The bottom of a frustrated band on an infinite decorated chain of four sites per cell

The operator cᵢ† puts a particle on site i. H is the sum of h over all shifts of the site numbers by multiples of 4. Enclose the lowest one-particle energy E₀ for
  (a) h = (c₁†c₃ + c₁†c₄ − c₁†c₆ − c₂†c₃ + c₂†c₄ + c₃†c₄ − c₄†c₅ + c₄†c₈ + h.c.) − c₁†c₁ + 2c₂†c₂ − c₃†c₃ − c₄†c₄
  (b) h = (−c₁†c₃ + 2c₁†c₄ − c₁†c₆ − c₂†c₃ − 2c₂†c₄ − 2c₃†c₄ − c₄†c₅ − 2c₄†c₈ + h.c.) + c₁†c₁ + c₂†c₂ − c₃†c₃ + c₄†c₄
  (c) h = (c₁†c₃ − c₁†c₄ + c₁†c₆ − c₂†c₃ − c₂†c₄ + c₃†c₄ − c₄†c₅ + c₄†c₈ + h.c.) − c₂†c₂ − c₃†c₃
  (d) h = (c₁†c₃ − 2c₁†c₄ − c₁†c₆ − c₂†c₃ + c₂†c₄ − 2c₃†c₄ − 2c₄†c₅ − 2c₄†c₈ + h.c.) + 2c₁†c₁ − c₂†c₂ − c₃†c₃ − c₄†c₄

Bounds are rounded outwards (lower ones down, upper ones up). Percentages come from the rounded numbers as printed.

(a) For amplitudes that gain a phase z = exp(ik) per cell, H becomes
  [−1, −z, 1, 1 − z⁻¹]
  [−z⁻¹, 2, −1, 1]
  [1, −1, −1, 1]
  [1 − z, 1, 1, −1 + z + z⁻¹]
Making every hopping negative can only lower E₀, as replacing ψ by |ψ| shows. The least ratio Hψ/ψ of any positive ψ is then a lower bound (Barta). With all hoppings negative and z = 1, (4, 2, 3, 6) goes to (−21, −9, −15, −31), so E₀ ≥ −21/4 = −5.25.

With the true signs, and x = cos k in [−1, 1], the leading minors of H + 4.4 are
  3.4
  20.76
  2x + 60.784 ≥ 58.784, least at x = −1
  21.6x² + 148.288x + 133.0256 ≥ 6.3376, least at x = −1
The last is never negative and the others are positive, so by Sylvester's criterion E₀ ≥ −4.4. But det(H + 4.3) = 21.2x² + 136.394x + 113.9731 is −1.2209 at x = −1, so a level lies below −4.3.

Hence −4.4 ≤ E₀ ≤ −4.3, a gap of 2.5% of the upper bound's depth below the spectrum's mean (at −1/4). Numerically (uncertified) E₀ ≈ −4.3173, so the lower bound has 83% of the slack.

(b) Now H(z) is
  [1, −z, −1, 2 − z⁻¹]
  [−z⁻¹, 1, −1, −2]
  [−1, −1, −1, −2]
  [2 − z, −2, −2, 1 − 2z − 2z⁻¹]
With all hoppings negative and z = 1, (5, 4, 5, 9) goes to (−31, −24, −32, −60), so E₀ ≥ −20/3 ≥ −6.67.

With the true signs, the leading minors of H + 5.1 are
  6.1
  36.21
  −2x + 136.261 ≥ 134.261, least at x = 1
  −32.8x² − 456.804x + 498.6621 ≥ 9.0581, least at x = 1
So E₀ ≥ −5.1. But det(H + 5) = −32x² − 428x + 449 is −11 at x = 1, so a level lies below −5.

Hence −5.1 ≤ E₀ ≤ −5, a gap of 1.8% of the upper bound's depth below the spectrum's mean (at 1/2). Numerically E₀ ≈ −5.0562, so the upper bound has 56% of the slack.

(c) Now H(z) is
  [0, z, 1, −1 − z⁻¹]
  [z⁻¹, −1, −1, −1]
  [1, −1, −1, 1]
  [−1 − z, −1, 1, z + z⁻¹]
With all hoppings negative and z = 1, (6, 5, 5, 8) goes to (−26, −24, −24, −38), so E₀ ≥ −24/5 = −4.8.

With the true signs, the leading minors of H + 3 are
  3
  5
  −2x + 5 ≥ 3, least at x = 1
  1
So E₀ ≥ −3. But det(H + 2.9) = −0.4x² − 1.482x − 1.1099 is −2.9919 at x = 1, so a level lies below −2.9.

Hence −3 ≤ E₀ ≤ −2.9, a gap of 4.2% of the upper bound's depth below the spectrum's mean (at −1/2). Numerically E₀ ≈ −2.9768, so the upper bound has 77% of the slack.

(d) Now H(z) is
  [2, −z, 1, −2 − 2z⁻¹]
  [−z⁻¹, −1, −1, 1]
  [1, −1, −1, −2]
  [−2 − 2z, 1, −2, −1 − 2z − 2z⁻¹]
With all hoppings negative and z = 1, (3, 2, 3, 6) goes to (−23, −14, −20, −50), so E₀ ≥ −25/3 ≥ −8.34.

With the true signs, the leading minors of H + 7.2 are
  9.2
  56.04
  2x + 332.048 ≥ 330.048, least at x = −1
  25.6x² − 1556.912x + 1544.5776 ≥ 13.2656, least at x = 1
So E₀ ≥ −7.2. But det(H + 7.1) = 24.8x² − 1489.524x + 1438.1671 is −26.5569 at x = 1, so a level lies below −7.1.

Hence −7.2 ≤ E₀ ≤ −7.1, a gap of 1.5% of the upper bound's depth below the spectrum's mean (at −1/4). Numerically E₀ ≈ −7.1676, so the upper bound has 68% of the slack.